Quantum Max Cut on a 4-regular triangle-free graph with 14 vertices and 28 edges

On 14 qubits, hᵢⱼ = (1 − SWAPᵢⱼ)/2 projects on a singlet. Bound the top eigenvalue λ of Σ hᵢⱼ over the 28 edges 1–2, 1–5, 1–8, 1–10, 2–3, 2–6, 2–14, 3–4, 3–7, 3–11, 4–5, 4–10, 4–13, 5–6, 5–12, 6–7, 6–9, 7–8, 7–13, 8–9, 8–14, 9–10, 9–12, 10–11, 11–12, 11–14, 12–13, 13–14.

Bounds are rounded outwards (lower ones down, upper ones up). Percentages come from the printed bounds, and the share of λ that the matching achieves is rounded down.

Any state's score bounds λ from below. A maximum cut, {1,3,6,8,10,12,13,14} | {2,4,5,7,9,11}, misses 1–8, 1–10, 4–5, 8–14, 12–13, 13–14, and scores 22/2 as a product state. Singlets on the matching 1–10, 2–14, 3–11, 4–13, 5–12, 6–9, 7–8 leave 1/4 on the other edges, and score 7 + 21/4 = 12.25.

From above, a star of d edges has Σh ≤ (d+1)/2, so the positive parts of 2⟨h⟩ − 1 form a fractional matching. Its dual, yᵢ + yⱼ ≥ 1 with y = 1/2 on every vertex, gives λ ≤ (28 + 7)/2 = 17.5.

Squares of Hermitian operators are nonnegative, and expand by h² = h and {hᵢⱼ, hᵢₖ} = (hᵢⱼ + hᵢₖ − hⱼₖ)/2. Images are under the 28 symmetries generated by (1 2)(3 10)(4 11)(5 14)(6 8)(7 9)(12 13) and (1 10 11 14 8 9 12 13 7 6 5 4 3 2).
  (5 − 2(h₁,₂ + h₁,₅ + h₁,₈ + h₁,₁₀))² = 25 − 10(h₁,₂ + h₁,₅ + h₁,₈ + h₁,₁₀) − 2(h₂,₅ + h₂,₈ + h₂,₁₀ + h₅,₈ + h₅,₁₀ + h₈,₁₀), weight 1, 14 images
The weighted sum is ≥ 0, with constant 14×25 = 350. Dropping non-edges, each coefficient of −h should reach 20:
  14 edges like 1–2: 2×10 = 20
  14 edges like 1–5: 2×10 = 20
So λ ≤ 350/20 = 17.5.

Diagonalization certifies 15.4274 ≤ λ ≤ 15.4275. Measured from the lower end, the stars are 13% off and these squares 13%. At level k of a hierarchy, a semidefinite program finds the best sum of squares of degree-k polynomials in Paulis or swaps:
  Pauli level 1 (7 moments): λ ≤ 23.0069, 49% off
  swap level 1 (145 moments, 0.1 s): λ ≤ 16.0831, 4.3% off
  Pauli level 2 (145 moments, 0.2 s): λ ≤ 15.7631, 2.2% off

Uncertified ⟨h⟩ at swap level 1 (in brackets, the top eigenstate), for one edge of each symmetry class: 0.55 (0.50) on 1–2, 0.60 (0.60) on 1–5.

Total spin 7 scores 0. For each lower total spin S, the top eigenvalue, and its bound from swap level 1 with ⟨hS²⟩ = S(S+1)⟨h⟩ imposed:
  S = 6, irrep [13,1], dimension 14 − 1 = 13: x/2 ≈ 3.524, where x³ − 12x² + 41x − 43 = 0; bound 3.724
  S = 5, irrep [12,2], dimension 91 − 14 = 77: 6.681; bound 7.221
  S = 4, irrep [11,3], dimension 364 − 91 = 273: 9.426; bound 10.231
  S = 3, irrep [10,4], dimension 1001 − 364 = 637: 11.746; bound 12.621
  S = 2, irrep [9,5], dimension 2002 − 1001 = 1001: 13.521; bound 14.364
  S = 1, irrep [8,6], dimension 3003 − 2002 = 1001: 14.728; bound 15.513
  S = 0, irrep [7,7], dimension 3432 − 3003 = 429: 15.427; bound 16.083
Only S = 0 and 1 have bounds reaching λ.

By the printed squares alone, the matching achieves 12.25/17.5 ≥ 70.0% of λ.